Ising model on the square bilayer: how to share the energy among clusters

The infinite square bilayer consists of the integer points (x, y, z) with z = 0 or 1, with metric R² = x² + y² + z². Each site has a spin σ = ±1, and H = Σ J σᵢσⱼ − Σ h σᵢ, counting each pair once, with couplings labelled by symmetry class.

class | R² | example | pairs per site
1 | 1 | (0,0,0) to (1,0,0), Δz = 0 | 2
1′ | 1 | (0,0,0) to (0,0,1), Δz = ±1 | 1/2
2 | 2 | (0,0,0) to (1,0,1), Δz = ±1 | 2
2′ | 2 | (0,0,0) to (1,1,0), Δz = 0 | 2

Bound the ground-state energy per site, E₀, for (J₁, J₁′, J₂, J₂′, h) = (4, 3, 1, 3, 14), (4, 3, 2, 3, 23) and (5, −5, 4, 4, 38).

With spatial averages M = ⟨σ⟩ and C = ⟨σᵢσⱼ⟩, the energy per site is E = 2J₁C₁ + (1/2)J₁′C₁′ + 2J₂C₂ + 2J₂′C₂′ − hM. If a cluster's energy ε averages to E over its symmetry images, then E₀ ≥ min ε. Equal shares divide each coefficient by the number of such terms in the cluster. Optimized shares, from a linear program, move weight between terms that are congruent under the lattice's symmetries. Consistent marginals also allow differences of congruent products that are not in H, which average to zero too. Every bound is checked exactly on all states. The clusters need not be nested, and a site's letter also stands for its value.

sites | cluster | terms in M, C₁, C₁′, C₂, C₂′ | states up to symmetry
6 | a (0,−1,0), b (−1,0,0), c (0,0,0), d (1,0,0), e (0,1,0), f (0,0,1) | 6, 4, 1, 4, 4 | 24
8 | a (0,0,0), b (1,0,0), c (0,1,0), d (1,1,0), e (0,0,1), f (1,0,1), g (0,1,1), k (1,1,1) | 8, 8, 4, 8, 4 | 34
10 | a (0,−1,0), b (−1,0,0), c (0,0,0), d (1,0,0), e (0,1,0), f (0,−1,1), g (−1,0,1), k (0,0,1), l (1,0,1), m (0,1,1) | 10, 8, 5, 8, 8 | 123
12 | a (0,0,0), b (1,0,0), c (2,0,0), d (0,1,0), e (1,1,0), f (2,1,0), g (0,0,1), k (1,0,1), l (2,0,1), m (0,1,1), o (1,1,1), p (2,1,1) | 12, 14, 6, 14, 8 | 592

The 8-site cluster can be checked by hand. The table below lists its states up to symmetry, with their sums of the terms in M, C₁, C₁′, C₂, C₂′, and their energies.
For (4, 3, 1, 3, 14), equal shares for (M, C₁, C₁′, C₂, C₂′) are (−7/4, 1, 3/8, 1/4, 3/2), which gives ε₁ ≥ −15/2.
For (4, 3, 2, 3, 23), equal shares are (−23/8, 1, 3/8, 1/2, 3/2), which gives ε₂ ≥ −23/2.
For (5, −5, 4, 4, 38), equal shares are (−19/4, 5/4, −5/8, 1, 2), which gives ε₃ ≥ −43/2.

abcdefgk | sums of its terms | 8ε₁ | 8ε₂ | 8ε₃
++++++++ | 8, 8, 4, 8, 4 | 28 | −28 | −116
+++++++− | 6, 4, 2, 4, 2 | −14 | −60 | −134
++++++−− | 4, 4, 0, 0, 0 | −24 | −60 | −112
+++++−−+ | 4, 0, 0, 0, 4 | −8 | −44 | −88
+++++−−− | 2, 4, −2, −4, 2 | 14 | −12 | −26
++++−−−− | 0, 8, −4, −8, 4 | 84 | 68 | 100
+++−+++− | 4, 0, 4, 0, 0 | −44 | −80 | −172
+++−++−+ | 4, 0, 0, 4, 0 | −48 | −76 | −120
+++−++−− | 2, 0, 2, 0, −2 | −46 | −64 | −118
+++−+−−+ | 2, −4, −2, 4, 2 | −34 | −44 | −42
+++−+−−− | 0, 0, 0, 0, 0 | 0 | 0 | 0
+++−−+++ | 4, 0, 0, 0, 0 | −56 | −92 | −152
+++−−++− | 2, −4, 2, −4, 2 | −38 | −64 | −126
+++−−+−+ | 2, 0, −2, 0, −2 | −58 | −76 | −98
+++−−+−− | 0, 0, 0, −4, 0 | −8 | −16 | −32
+++−−−−+ | 0, 0, −4, 0, 0 | −12 | −12 | 20
+++−−−−− | −2, 4, −2, −4, 2 | 70 | 80 | 126
++−−++−− | 0, 0, 4, 0, −4 | −36 | −36 | −84
++−−+−+− | 0, 0, 0, 0, −4 | −48 | −48 | −64
++−−+−−+ | 0, −4, 0, 0, 0 | −32 | −32 | −40
++−−+−−− | −2, 0, 2, 0, −2 | 10 | 28 | 34
++−−−−++ | 0, 0, −4, 0, −4 | −60 | −60 | −44
++−−−−+− | −2, 0, −2, 0, −2 | −2 | 16 | 54
++−−−−−− | −4, 4, 0, 0, 0 | 88 | 124 | 192
+−−++−−+ | 0, −8, 4, −8, 4 | −20 | −36 | −100
+−−++−−− | −2, −4, 2, −4, 2 | 18 | 28 | 26
+−−+−++− | 0, −8, −4, 8, 4 | −12 | 4 | 68
+−−+−+−− | −2, −4, −2, 4, 2 | 22 | 48 | 110
+−−+−−−− | −4, 0, 0, 0, 4 | 104 | 140 | 216
+−−−+−−− | −4, 0, 4, 0, 0 | 68 | 104 | 132
+−−−−+−− | −4, 0, 0, 4, 0 | 64 | 108 | 184
+−−−−−−+ | −4, 0, 0, 0, 0 | 56 | 92 | 152
+−−−−−−− | −6, 4, 2, 4, 2 | 154 | 216 | 322
−−−−−−−− | −8, 8, 4, 8, 4 | 252 | 340 | 492

For (4, 3, 1, 3, 14), take σ = −1 only where y + z ≡ 0 mod 2 (4-site cell). Its moments (M, C₁, C₁′, C₂, C₂′) are (0, 0, −1, 0, −1), so E₀ ≤ −15/2. The table gives a lowest state of each cluster under equal shares, and its lower bounds. Gaps, in brackets, are relative to the ordering energy (a uniformly random configuration’s energy minus this one’s), 15/2. Consistent marginals gain nothing over optimized shares on these clusters. An entry “same” repeats the bound to its left.

sites | lowest state | equal | optimized
6 | ++−+++ | −65/6 (44%) | −55/6 (22%)
8 | ++−−−−++ | −15/2 | same
10 | ++−++++−++ | −109/10 (45%) | −55/6 (22%)
12 | +−++−++−++−+ | −445/42 (41%) | −15/2

So E₀ = −15/2. On 6 sites equal shares pick ++−+++, which, averaged over the cluster's symmetries, gives ⟨c⟩ = −1 but ⟨f⟩ = 1, although these are congruent.

For (4, 3, 2, 3, 23), take σ = −1 only at (0,0,0), (1,1,1), with periods (2,0,0), (0,2,0) (8-site cell). Its moments are (1/2, 0, 0, 0, 0), so E₀ ≤ −23/2. Gaps, in brackets, are relative to the ordering energy, 23/2. Consistent marginals gain nothing over optimized shares on these clusters.

sites | lowest state | equal | optimized
6 | ++−+++ | −89/6 (29%) | −73/6 (5.8%)
8 | +++−−+++ | −23/2 | same
10 | ++−++++−++ | −183/10 (59%) | −73/6 (5.8%)
12 | +−++−++−++−+ | −583/42 (21%) | −23/2

So E₀ = −23/2.

For (5, −5, 4, 4, 38), take σ = −1 only at (0,0,0), (0,0,1), with periods (2,0,0), (0,2,0) (8-site cell). Its moments are (1/2, 0, 1, 0, 0), so E₀ ≤ −43/2. Gaps, in brackets, are relative to the ordering energy, 43/2. Consistent marginals gain nothing over optimized shares on these clusters.

sites | lowest state | equal | optimized
6 | ++−++− | −151/6 (17%) | −143/6 (11%)
8 | +++−+++− | −43/2 | same
10 | ++−++++−++ | −353/10 (64%) | −143/6 (11%)
12 | +−++−++−++−+ | −1081/42 (20%) | −43/2

So E₀ = −43/2. On 6 sites equal shares pick ++−++−, which gives ⟨a⟩ = 1 but ⟨f⟩ = −1.

The linear programs for the two largest clusters took 0.06 s on 10 sites and 0.3 s on 12 sites.